One electron on the bare nuclei of CF₃NO (SMILES O=NC(F)(F)F)

The 6 nuclei of CF₃NO are fixed by this idealized Z-matrix, in bohr and degrees:
O1
N2 O1 2.35
C3 N2 2.8 O1 113
F4 C3 2.55 N2 111 O1 −120
F5 C3 2.55 N2 111 O1 120
F6 C3 2.55 N2 113 O1 0
One nonrelativistic electron in ℝ³ has H = −½Δ − Σ Zᵢ/rᵢ in atomic units. We enclose the deepest levels of this ion, CF₃NO⁴⁷⁺.

Bounds are rounded outwards (lower ones down, upper ones up). Percentages come from the printed numbers.

Near a nucleus Z, the other 5 attract by Φ + U₁ + U₂ + …, where the multipole Uₗ has the angular mean square (Mₗrˡ)²/(2l+1), so M₁ is the field. Its 1s level should be near e = −Z²/2 − Φ. Distances are shown rounded, but all sums use them unrounded.
O1: Φ = 7/2.35 + 6/4.30 + 2×9/6.08 + 9/4.72 ≈ 9.242, so e ≈ −41.242. The fields, 1.3 from N2, 0.40 from F6, 0.32 from C3, 0.24 from F4 and 1 more, combine to M₁ = 2.22; M₂ = 0.616 and M₃ = 0.227.
N2: Φ = 8/2.35 + 6/2.8 + 2×9/4.41 + 9/4.46 ≈ 11.644, so e ≈ −36.144. The fields, 1.4 from O1, 0.77 from C3, 0.46 from F4, 0.46 from F5 and 1 more, combine to M₁ = 1.90; M₂ = 0.659 and M₃ = 0.334.
C3: Φ = 8/4.30 + 7/2.8 + 3×9/2.55 ≈ 14.948, so e ≈ −32.948. The fields, 1.4 from F4, 1.4 from F5, 1.4 from F6, 0.89 from N2 and 1 more, combine to M₁ = 0.333; M₂ = 0.113 and M₃ = 0.568.
F4 and F5: Φ = 8/6.08 + 7/4.41 + 6/2.55 + 9/4.12 + 9/4.10 ≈ 9.636, so e ≈ −50.136. The fields at F4, 0.92 from C3, 0.54 from F6, 0.53 from F5, 0.36 from N2 and 1 more, combine to M₁ = 2.25; M₂ = 0.541 and M₃ = 0.151.
F6: Φ = 8/4.72 + 7/4.46 + 6/2.55 + 2×9/4.10 ≈ 10.012, so e ≈ −50.512. The fields, 0.92 from C3, 0.54 from F4, 0.54 from F5, 0.36 from O1 and 1 more, combine to M₁ = 2.23; M₂ = 0.508 and M₃ = 0.145.

Cutting space into disjoint balls and their exterior, with Neumann conditions, lowers every level. For a nucleus alone in a ball of radius d, the slopes of hydrogen's regular s and p solutions at Zd give floors, in units of Z²: F (d = 1.1) has its first two levels above −0.501×81 and −0.142×81; O (d = 0.7) has its first two levels above −0.503×64 and −0.181×64; N (d = 0.8) has its first two levels above −0.503×49 and −0.181×49; C (d = 0.8) has its first two levels above −0.509×36 and −0.193×36. In C3's ball the others attract by at most Σ Z/(distance − 0.8) ≈ 8/3.50 + 7/2 + 3×9/1.75, which rounds up to 21.3. The exterior's potential is harmonic, so it is lowest on some ball's surface. For each ball, here are that attraction, the floors under its first two levels, and the floor under the potential on its surface.
ball | others | first | second | surface
O1 | 11.5 | −43.7 | −23.1 | −23.0
N2 | 15.7 | −40.4 | −24.6 | −24.5
C3 | 21.3 | −39.7 | −28.3 | −28.8
F4, F5 | 13.9 | −54.5 | −25.5 | −22.1
F6 | 14.5 | −55.1 | −26.1 | −22.7
So at most 6 levels lie under ρ = −28.8, set by C3's surface, and the ground energy is at least −55.1, against −1152 for the united atom.

With that count, Temple's lower bound lies about σ²/(−28.8 − e) under the energy of a trial function with variance σ². A plain 1s has σ² ≈ M₁²/Z² + 9M₂²/2Z⁴ + 45M₃²/Z⁶. The factor 1 + Σ Uₗ(1/(lZ²) + r/((l+1)Z)), over l ≤ L, cancels those multipoles and gains about 9M₁²/4Z⁴ + 15M₂²/2Z⁶ + 525M₃²/8Z⁸.
O1: σ² ≈ 2.22²/64 + 0.616²/910 + 0.227²/5825 ≈ 0.077, and with every remainder bounded it is at most 0.078, costing 0.078/12.4 = 0.0063. Polarizing gains 0.0027 + 1.1×10⁻⁵ + 2.0×10⁻⁷, and leaves σ² ≤ 0.00067, 7.1×10⁻⁵, 5.8×10⁻⁵ for L = 1, 2, 3.
N2: σ² ≈ 1.90²/49 + 0.659²/534 + 0.334²/2614 ≈ 0.075, and with every remainder bounded it is at most 0.075, costing 0.075/7.34 = 0.010. Polarizing gains 0.0034 + 2.8×10⁻⁵ + 1.3×10⁻⁶, and leaves σ² ≤ 0.00094, 0.00015, 9.2×10⁻⁵ for L = 1, 2, 3.
C3: σ² ≈ 0.333²/36 + 0.113²/288 + 0.568²/1037 ≈ 0.0034, and with every remainder bounded it is at most 0.0036, costing 0.0036/4.15 = 0.00087. Polarizing gains 0.00019 + 2.1×10⁻⁶ + 1.3×10⁻⁵, and leaves σ² ≤ 0.00043, 0.00038, 3.0×10⁻⁵ for L = 1, 2, 3.
F4 and F5: σ² ≈ 2.25²/81 + 0.541²/1458 + 0.151²/11810 ≈ 0.063, and with every remainder bounded it is at most 0.063, costing 0.063/21.3 = 0.0030. Polarizing gains 0.0017 + 4.1×10⁻⁶ + 3.5×10⁻⁸, and leaves σ² ≤ 0.00032, 2.6×10⁻⁵, 2.3×10⁻⁵ for L = 1, 2, 3.
F6: σ² ≈ 2.23²/81 + 0.508²/1458 + 0.145²/11810 ≈ 0.062, and with every remainder bounded it is at most 0.062, costing 0.062/21.7 = 0.0029. Polarizing gains 0.0017 + 3.6×10⁻⁶ + 3.2×10⁻⁸, and leaves σ² ≤ 0.00028, 2.5×10⁻⁵, 2.2×10⁻⁵ for L = 1, 2, 3.

Lehmann's method treats the 6 functions together: if (H−λ)(H−ρ) is negative on the span of m of them, m levels lie between λ and ρ. Terms between sites are bounded by Cauchy–Schwarz. This and Ritz's upper bounds take 0.5 s of interval arithmetic. The table has each level's enclosure without polarization, its widths before rounding as L grows, and the best enclosure.
level | near | L=0 | widths at L=1, 2, 3 | best | width/Φ
1 | F6 | [−50.5149, −50.5120] | 1×10⁻⁵, 1×10⁻⁶, 9×10⁻⁷ | [−50.5137473, −50.5137464] | 9×10⁻⁶%
2 | F4/F5 | [−50.1391, −50.1360] | 1×10⁻⁵, 1×10⁻⁶, 9×10⁻⁷ | [−50.1378219, −50.1378209] | 1×10⁻⁵%
3 | F4/F5 | [−50.1391, −50.1360] | 1×10⁻⁵, 1×10⁻⁶, 9×10⁻⁷ | [−50.1378219, −50.1378209] | 1×10⁻⁵%
4 | O1 | [−41.2484, −41.2421] | 5×10⁻⁵, 5×10⁻⁶, 4×10⁻⁶ | [−41.244848, −41.244842] | 6×10⁻⁵%
5 | N2 | [−36.155, −36.143] | 0.0001, 2×10⁻⁵, 1×10⁻⁵ | [−36.14731, −36.14728] | 0.0003%
6 | C3 | [−32.94885, −32.94797] | 0.0001, 9×10⁻⁵, 7×10⁻⁶ | [−32.948184, −32.948176] | 5×10⁻⁵%

F4 and F5, 4.12 apart, have an element of H − e of at most 2×10⁻⁹ between their functions. Levels 2 and 3 aren't resolved, and differ by at most 1.0×10⁻⁶. The F levels spread over at least 0.375, from F6 up to F4/F5. To more digits N2's e is in [−36.1438875, −36.1438874], so level 5 lies between 0.00339 and 0.00343 below it. The balls' −55.1 was 9.1% too low.